Lower bounds from smaller clusters, for charges (−2, −1, −1, +2, +2) of masses (10, 5, 3, 1, 1) in a plane

Five point charges move in a continuous plane, with H = Σ pᵢ²/2mᵢ + Σᵢ<ⱼ qᵢqⱼ/rᵢⱼ and ħ = 1. Particles 1 to 5 have charges −2, −1, −1, +2, +2 and masses 10, 5, 3, 1, 1. E is the bottom of the spectrum, at zero total momentum, with identical particles symmetric in space. Labels such as 14 name groups of particles. Bound E by splitting H.

Bounds are rounded outwards (lower ones down, upper ones up), with each ν in the sums over pairs rounded down. Gaps, and percentages of them, come from the printed numbers.

If H is split into pieces, E is at least the sum of their ground energies. An attraction −g/r with kinetic energy νk²/2, where the momentum k is conjugate to the separation, has the ground energy −2g²/ν. An isolated pair has ν = 1/mᵢ + 1/mⱼ:
attracting pairs | g | ν | energy alone
14, 15 | 4 | 1.1 | −29.09
24, 25 | 2 | 1.2 | −20/3
34, 35 | 2 | 4/3 | −6

Drop the repulsions (12, 13, 23, 45) and divide each particle's kinetic energy equally among its attractions. Rounded down, the pairs get ν₁₄ = ν₁₅ = 0.3833; ν₂₄ = ν₂₅ = 13/30; ν₃₄ = ν₃₅ = 0.5, so E ≥ −2[2 × 16/0.3833 + 2 × 4/(13/30) + 2 × 4/0.5] ≥ −235.90. Better, particle 1 gives 0.5 to 14 and 0.5 to 15; 2 gives 0.5 to 24 and 0.5 to 25; 3 gives 0.5 to 34 and 0.5 to 35; 4 gives 0.61 to 14, 0.23 to 24 and 0.16 to 34; 5 gives 0.61 to 15, 0.23 to 25 and 0.16 to 35. Then ν₁₄ = ν₁₅ = 0.66; ν₂₄ = ν₂₅ = 0.33; ν₃₄ = ν₃₅ = 0.3266, and E ≥ −2[2 × 16/0.66 + 2 × 4/0.33 + 2 × 4/0.3266] ≥ −194.45.

At zero total momentum p₁ can be eliminated, and any combination Σcₙpₙ with cⱼ − cᵢ = 1 (and c₁ = 0) is conjugate to the separation of i and j. A semidefinite program picks
k₁₄ = 0.226p₂ + 0.233p₃ + p₄ + 0.107p₅, ν₁₄ = 0.83
k₁₅ = 0.226p₂ + 0.233p₃ + 0.107p₄ + p₅, ν₁₅ = 0.83
k₂₄ = −0.464p₂ − 0.01p₃ + 0.536p₄ − 0.082p₅, ν₂₄ = 0.499
k₂₅ = −0.464p₂ − 0.01p₃ − 0.082p₄ + 0.536p₅, ν₂₅ = 0.499
k₃₄ = −0.013p₂ − 0.559p₃ + 0.441p₄ − 0.073p₅, ν₃₄ = 0.547
k₃₅ = −0.013p₂ − 0.559p₃ − 0.073p₄ + 0.441p₅, ν₃₅ = 0.547
To three decimals, Σνk² is 0.3p₂² + 0.432p₃² + 1.096p₄² + 1.096p₅² + 0.2p₂·p₃ + 0.2p₂·p₄ + 0.2p₂·p₅ + 0.199p₃·p₄ + 0.199p₃·p₅ + 0.197p₄·p₅, and twice the kinetic energy is 0.3p₂² + 0.433p₃² + 1.1p₄² + 1.1p₅² + 0.2p₂·p₃ + 0.2p₂·p₄ + 0.2p₂·p₅ + 0.2p₃·p₄ + 0.2p₃·p₅ + 0.2p₄·p₅. Unrounded, the latter minus the former is positive semidefinite. So E ≥ −2[2 × 16/0.83 + 2 × 4/0.499 + 2 × 4/0.547] ≥ −138.43.

A triple can also keep part of a repulsion. Each takes a positive part of the kinetic form, which fixes its three ν (rounded here, with their shares of the isolated values; the rest of each is spent in triples that lack that pair). Its energy is at least inf (hφ)/φ for its Hamiltonian h and any φ > 0 (Barta). Here log φ is a polynomial of 255 terms in compactified distances, and Bernstein expansions verify the infimum. With optimized shares:
145: potential −2.48/r₁₄ − 2.48/r₁₅ + 3.08/r₄₅, with ν₁₄ = 0.5430 (49%), ν₁₅ = 0.5430 (49%), ν₄₅ = 0.6125 (31%). Its pair 14 alone would have −22.65, and the triple is above −22.940.
245: potential −0.46/r₂₄ − 0.46/r₂₅ + 0.6/r₄₅, with ν₂₄ = 0.1526 (13%), ν₂₅ = 0.1526 (13%), ν₄₅ = 0.0189 (0.95%). Its pair 24 alone would have −2.773, and the triple is above −2.929.
345: potential −0.3/r₃₄ − 0.3/r₃₅ + 0.32/r₄₅, with ν₃₄ = 0.1227 (9.2%), ν₃₅ = 0.1227 (9.2%), ν₄₅ = 0.0108 (0.54%). Its pair 34 alone would have −1.467, and the triple is above −1.785.
124 (and likewise 125): potential −0.84/r₁₄ − 1.18/r₂₄ + 1/r₁₂, with ν₁₄ = 0.2670 (24%), ν₂₄ = 0.4513 (38%), ν₁₂ = 0.0418 (14%). Its pair 24 alone would have −6.171, and the triple is above −7.444.
134 (and likewise 135): potential −0.68/r₁₄ − 1.26/r₃₄ + 1/r₁₃, with ν₁₄ = 0.2100 (19%), ν₃₄ = 0.4982 (37%), ν₁₃ = 0.0824 (19%). Its pair 34 alone would have −6.373, and the triple is above −6.613.
234 (and likewise 235): potential −0.36/r₂₄ − 0.44/r₃₄ + 0.5/r₂₃, with ν₂₄ = 0.1233 (10%), ν₃₄ = 0.1657 (12%), ν₂₃ = 0.0182 (3.4%). Its pair 34 alone would have −2.337, and the triple is above −2.424.
So E ≥ −22.940 − 2.929 − 1.785 − 2 × 7.444 − 2 × 6.613 − 2 × 2.424 ≥ −60.62.

From above, 300 correlated Gaussians give E ≤ −45.52, in ball arithmetic. Relative to that energy:
pieces | E ≥ | gap | seconds
pairs, equal shares | −235.90 | 418% | –
pairs, tuned shares | −194.45 | 327% | –
pairs, mixed momenta | −138.43 | 204% | 0.02
triples | −60.62 | 33% | 330
Thus −60.62 ≤ E ≤ −45.52, from the row for triples. Triples close 84% of the gap that pairs leave.

The rest is uncertified. The triples' own trial energies add up to −59.74, so up to about 5.8% of their gap comes from bounding them, and the rest from the splitting. With the repulsions dropped, the best triples would give about −130. In the Gaussian state the repulsion is 10.6 (12), 9.20 (13), 3.81 (23) and 21.4 (45), or 48% of the pairs' gap of 92.91. Each triple's mean in that state exceeds its bound. The last column is the loss, relative to |E|, of the best splitting without that triple and its copies.
triple | mean | excess, over all copies | loss without it
145 | −19.820 | 3.120 | 27%
245 | −0.991 | 1.938 | 0.85%
345 | −0.662 | 1.123 | under 0.5%
124 (×2) | −5.817 | 3.254 | 28%
134 (×2) | −5.043 | 3.140 | 23%
234 (×2) | −1.168 | 2.512 | 7.8%

The relaxations' optimal ⟨1/r⟩, beside the Gaussian state's:
pairs | coupling | pairs' optimum | triples' optimum | Gaussians
12 | +2 | dropped | 4.6 | 5.28
13 | +2 | dropped | 4.1 | 4.60
14, 15 | −4 | 19.3 | 11 | 11.2
23 | +1 | dropped | 3.2 | 3.81
24, 25 | −2 | 16.0 | 8.4 | 6.29
34, 35 | −2 | 14.6 | 7.6 | 5.38
45 | +4 | dropped | 3.2 | 5.34